A moment hierarchy for spins 7/2 on a triakis tetrahedron

All 8 sites have spin s = 7/2. H = Σ J Sᵢ·Sⱼ over 18 bonds:
J = 1 on the path 1–2–…–8, 1–4, 1–7, 2–4, 2–6, 2–7, 2–8, 3–6, 4–6, 4–7, 5–7, 6–8
It has 1.7×10⁷ states and 24 site symmetries. Enclose its ground-state energy E₀.

Bounds are rounded outwards (lower ones down, upper ones up). Gaps and percentages come from the printed bounds.

Luttinger–Tisza. As a matrix, J + diag(μ) ⪰ 0 for μ = 2 on {1,3,5,8} and 1.5 on {2,4,6,7}. Then H + ½Σ μSᵢ² is a sum of squares, and E₀ ≥ −½Σ μ s(s+1) = −½(4×2×15.75 + 4×1.5×15.75) ≥ −110.250. With s² instead, unentangled states have ⟨H⟩ ≥ −85.750.

Or split H into solvable pieces and their symmetry images, and add up the minima. S(A) sums the spins on the sites A:
  0.25 S(1,2,4)² ≥ 0.25×(1/2)×(3/2) = 0.1875 [12 images]
Pairs in several pieces get their full J: 2×0.5 = 1 on 1–2, 2–4 (and pairs equivalent by symmetry). Subtract the squares' s(s+1) terms, 9×15.75 = 141.75. So E₀ ≥ 12×0.1875 − 141.75 = −139.5.

From above, couple spins of sizes a and b to c (a ⊗ b → c), step by step. In a coupled state Sᵢ acts as gᵢS(A) (projection theorem), with g = 1 at first. Joining A to B adds the energy K times the product S(A)·S(B), where K = Σ J gᵢgⱼ over the bonds between them:
  Align S(1,3,8) to 21/2: g = 1/3.
  Align S(4,6,7) to 21/2: g = 1/3, inner bonds 3×1×12.25 = 36.75.
  S(4,6,7) with S₅, 21/2 ⊗ 7/2 → 7: product (56 − 120.75 − 15.75)/2 = −40.25, K = 3×1×(1/3) = 1, energy −40.25; g scales by (120.75 − 40.25)/56 = 23/16 and −7/16.
  S₂ with S(4,5,6,7), 7/2 ⊗ 7 → 15/2: product (63.75 − 15.75 − 56)/2 = −4, K = 3×1×(23/48) = 1.4375, energy −5.75; g scales by (15.75 − 4)/63.75 = 47/255 and 208/255.
  S(1,3,8) with S(2,4,5,6,7), 21/2 ⊗ 15/2 → 3: product (12 − 120.75 − 63.75)/2 = −86.25, K = 3×1×(47/255)×(1/3) + 6×1×(1/3)×(299/765) = 739/765, energy −16997/204.
So E₀ ≤ 36.75 − 40.25 − 5.75 − 16997/204 = −4721/51, with S = 3.

Matrix-product states of spin 4 keeping 10, 30, 100 and 300 multiplets (6 s) certify E₀ ≤ −96.869, −98.159, −98.563 and −98.617. From below, minimize ⟨H⟩ over moments that obey ⟨O†O⟩ ≥ 0 for O in a growing span of operators, and two commutator conditions that any ground state meets. Quadratics are Sᵢ·Sⱼ, Sᵢ×Sⱼ and the symmetric traceless tensors SᵢᵃSⱼᵇ (also with i = j). Gaps are relative to the best trial energy, −98.617:
  the identity and the 8 spins, which is Luttinger–Tisza with the best μ (4 moments, <0.1 s): E₀ ≥ −110.250, gap 12%
  + quadratics on the 18 bonds (29 moments, <0.1 s): E₀ ≥ −100.210, gap 1.6%
  + quadratics on all 28 pairs (36 moments, <0.1 s): E₀ ≥ −99.784, gap 1.2%
  + ⟨[H, Sᵢ·Sⱼ×Sₖ]⟩ = 0 (36 moments, <0.1 s): E₀ ≥ −99.752, gap 1.2%
  + ⟨[O†, [H, O]]⟩ ≥ 0 (36 moments, 0.2 s): E₀ ≥ −99.555, gap 0.95%
  + Sᵢ(Sⱼ·Sₖ) and Sᵢ·Sⱼ×Sₖ on connected sites (211 moments, 0.3 s): E₀ ≥ −98.960, gap 0.35%
So −12.3700 ≤ E₀/8 ≤ −12.3271. Entanglement gains at least −85.75 + 98.617 = 12.867, and the enclosure's width, 0.343, is 2.7% of that.

The quadratics gain 10.466 in reaching −99.784. That bound falls to −102.352 (25% of the gain lost) without Sᵢ·Sⱼ, falls to −110.133 (99% of the gain lost) without Sᵢ×Sⱼ and falls to −99.817 (under 1% of the gain lost) without the tensors.

Uncertified mean ⟨Sᵢ·Sⱼ⟩ in the last relaxation (trial state in brackets):
  distance 1: −9.29 (−9.13) on 12 pairs like 1–2, 2.09 (1.82) on 6 pairs like 2–4
  distance 2: 9.09 (9.23) on 6 pairs like 1–3, −2.41 (−2.44) on 4 pairs like 1–6
The pieces' gap of 41% arises as the trial state's unrounded correlations give 0.25 S(1,2,4)² ≈ 3.6 against 0.1875.

With ⟨H⟩ at most the trial energy, quadratics and commutators certify that in any ground state ⟨Sᵢ·Sⱼ⟩, averaged over the 6 pairs like 2–4, is in [−0.01, 4.25], which leaves its sign open. Likewise 8.6 ≤ S(S+1) ≤ 30.3, so the total spin is between 3 and 5.